One electron in SiH₃¹⁶⁺, with neighbouring nuclei 0.8 bohr apart

Nuclei of charges 14, 1, 1 and 1 are fixed with the last three 0.8 bohr from the first, along x, −x and y. In atomic units and in the continuum, an electron has h = −∇²/2 − Σ Zₖ/rₖ. Bound its lowest level E.

Final and intermediate bounds are rounded outwards (lower ones down, upper ones up), with their coefficients rounded in the safe direction and distances between nuclei down. Gaps come from the printed bounds.

1. The united atom. With kinetic shares 14/17, 1/17, 1/17, 1/17, h is an average of atoms of charge 17, so E ≥ −17²/2 = −144.5.

2. A ball around each nucleus. For any vector field F, −∇² ≥ div F − F². Take F outward, of size Z(1 − x²) with x = r/a, in disjoint balls of radius a, and zero outside. In a ball that leaves the potential −W, with W ≤ Z²(1 − x²)²/2 + 2Zx/a + Σ Zₖ/(dₖ − ax), summed over the other nuclei at distances dₖ. That sum is convex, so it lies below its chord. The resulting quartic is convex for x ≥ 0.6, and below that x² − x⁴/2 ≥ 0.82x². Outside the balls the attraction is harmonic, so it peaks on a surface, where it's below W. Hence E ≥ −max W.
Nucleus 1, a = 0.6: the chord runs from 3/0.8 = 3.75 to 3/0.2 = 15, so
W ≤ 101.75 + 57.92x − 196x² + 98x⁴ ≤ max(101.75 + 57.92²/(4·160.72), 61.67) ≤ 107.0.
Nuclei 2 and 3, a = 0.2: the chord runs from 14/0.8 + 1/1.131 + 1/1.6 ≤ 19.01 to 14/0.6 + 1/0.931 + 1/1.4 ≤ 25.13, so
W ≤ 19.51 + 16.12x − x² + x⁴/2 ≤ max(19.51 + 0.6·16.12 − 0.36·0.82, 35.13) ≤ 35.2.
Nucleus 4, a = 0.2: the chord runs from 14/0.8 + 2/1.131 ≤ 19.27 to 14/0.6 + 2/0.931 ≤ 25.49, so
W ≤ 19.77 + 16.22x − x² + x⁴/2 ≤ max(19.77 + 0.6·16.22 − 0.36·0.82, 35.49) ≤ 35.5.
So E ≥ −107.

3. A trial state. Put e^(−s) at nucleus 1, with s = 14r. Its kinetic energy is (1/2)·14², and its potential is 14·v(s), with v = 1/s − (1/s + 1)e^(−2s).
Charge 14 at the centre: v = 1.
Charge 3 at distance 0.8: s = 11.2 and v ≥ 0.089285.
So E ≤ (1/2)·14² − 14·(14 + 3·0.089285) ≤ −101.7.

Result: −107 ≤ E ≤ −101.7. Relative to the trial state's total binding, 101.7, the gaps are 42.1% (united atom) and 5.2% (balls). The nuclei repel by 42/0.8 + 2/(0.8√2) + 1/1.6 ≥ 54.8, so the total is at least −52.2, above the −98 of separated nuclei.

Second case. Nuclei of charges 14, 1, 1 and 1 are fixed with the last three 1.2 bohr from the first, along x, −x and y.

1. The united atom. As in the last case.

2. A ball around each nucleus.
Nucleus 1, a = 0.84: the chord runs from 3/1.2 = 2.5 to 3/0.36 ≤ 8.334, so
W ≤ 100.5 + 39.17x − 196x² + 98x⁴ ≤ max(100.5 + 39.17²/(4·160.72), 41.67) ≤ 102.9.
Nuclei 2 and 3, a = 0.36: the chord runs from 14/1.2 + 1/1.697 + 1/2.4 ≤ 12.68 to 14/0.84 + 1/1.337 + 1/2.04 ≤ 17.91, so
W ≤ 13.18 + 10.79x − x² + x⁴/2 ≤ max(13.18 + 0.6·10.79 − 0.36·0.82, 23.47) ≤ 23.5.
Nucleus 4, a = 0.36: the chord runs from 14/1.2 + 2/1.697 ≤ 12.85 to 14/0.84 + 2/1.337 ≤ 18.17, so
W ≤ 13.35 + 10.88x − x² + x⁴/2 ≤ max(13.35 + 0.6·10.88 − 0.36·0.82, 23.73) ≤ 23.8.
So E ≥ −102.9.

3. A trial state. Put e^(−s) at nucleus 1, with s = 14r. Its kinetic energy is (1/2)·14², and its potential is 14·v(s), with v = 1/s − (1/s + 1)e^(−2s).
Charge 14 at the centre: v = 1.
Charge 3 at distance 1.2: s = 16.8 and v ≥ 0.059523.
So E ≤ (1/2)·14² − 14·(14 + 3·0.059523) ≤ −100.4.

Result: −102.9 ≤ E ≤ −100.4. Relative to the trial state's total binding, 100.4, the gaps are 43.9% (united atom) and 2.5% (balls). A Gaussian basis gives −100.5 (uncertified), 2.4 above the lower bound and 0.1 below the upper. The nuclei repel by 42/1.2 + 2/(1.2√2) + 1/2.4 ≥ 36.5, so the total is at least −66.4, above the −98 of separated nuclei.

Third case. Nuclei of charges 14, 1, 1 and 1 are fixed with the last three 3 bohr from the first, along x, −x and y.

1. The united atom. As in the last case.

2. A ball around each nucleus.
Nucleus 1, a = 2.25: the chord runs from 3/3 = 1 to 3/0.75 = 4, so
W ≤ 99 + 15.45x − 196x² + 98x⁴ ≤ max(99 + 15.45²/(4·160.72), 16.45) ≤ 99.38.
Nuclei 2 and 3, a = 0.75: the chord runs from 14/3 + 1/4.242 + 1/6 ≤ 5.070 to 14/2.25 + 1/3.492 + 1/5.25 ≤ 6.700, so
W ≤ 5.57 + 4.297x − x² + x⁴/2 ≤ max(5.57 + 0.6·4.297 − 0.36·0.82, 9.367) ≤ 9.37.
Nucleus 4, a = 0.75: the chord runs from 14/3 + 2/4.242 ≤ 5.139 to 14/2.25 + 2/3.492 ≤ 6.795, so
W ≤ 5.639 + 4.323x − x² + x⁴/2 ≤ max(5.639 + 0.6·4.323 − 0.36·0.82, 9.462) ≤ 9.47.
So E ≥ −99.38.

3. A trial state. Put e^(−s) at nucleus 1, with s = 14r. Its kinetic energy is (1/2)·14², and its potential is 14·v(s), with v = 1/s − (1/s + 1)e^(−2s).
Charge 14 at the centre: v = 1.
Charge 3 at distance 3: s = 42 and v ≥ 0.023809.
So E ≤ (1/2)·14² − 14·(14 + 3·0.023809) ≤ −98.99.

Result: −99.38 ≤ E ≤ −98.99. Relative to the trial state's total binding, 98.99, the gaps are 46.0% (united atom) and 0.39% (balls). The nuclei repel by 42/3 + 2/(3√2) + 1/6 ≥ 14.63, so the total is at least −84.75, above the −98 of separated nuclei.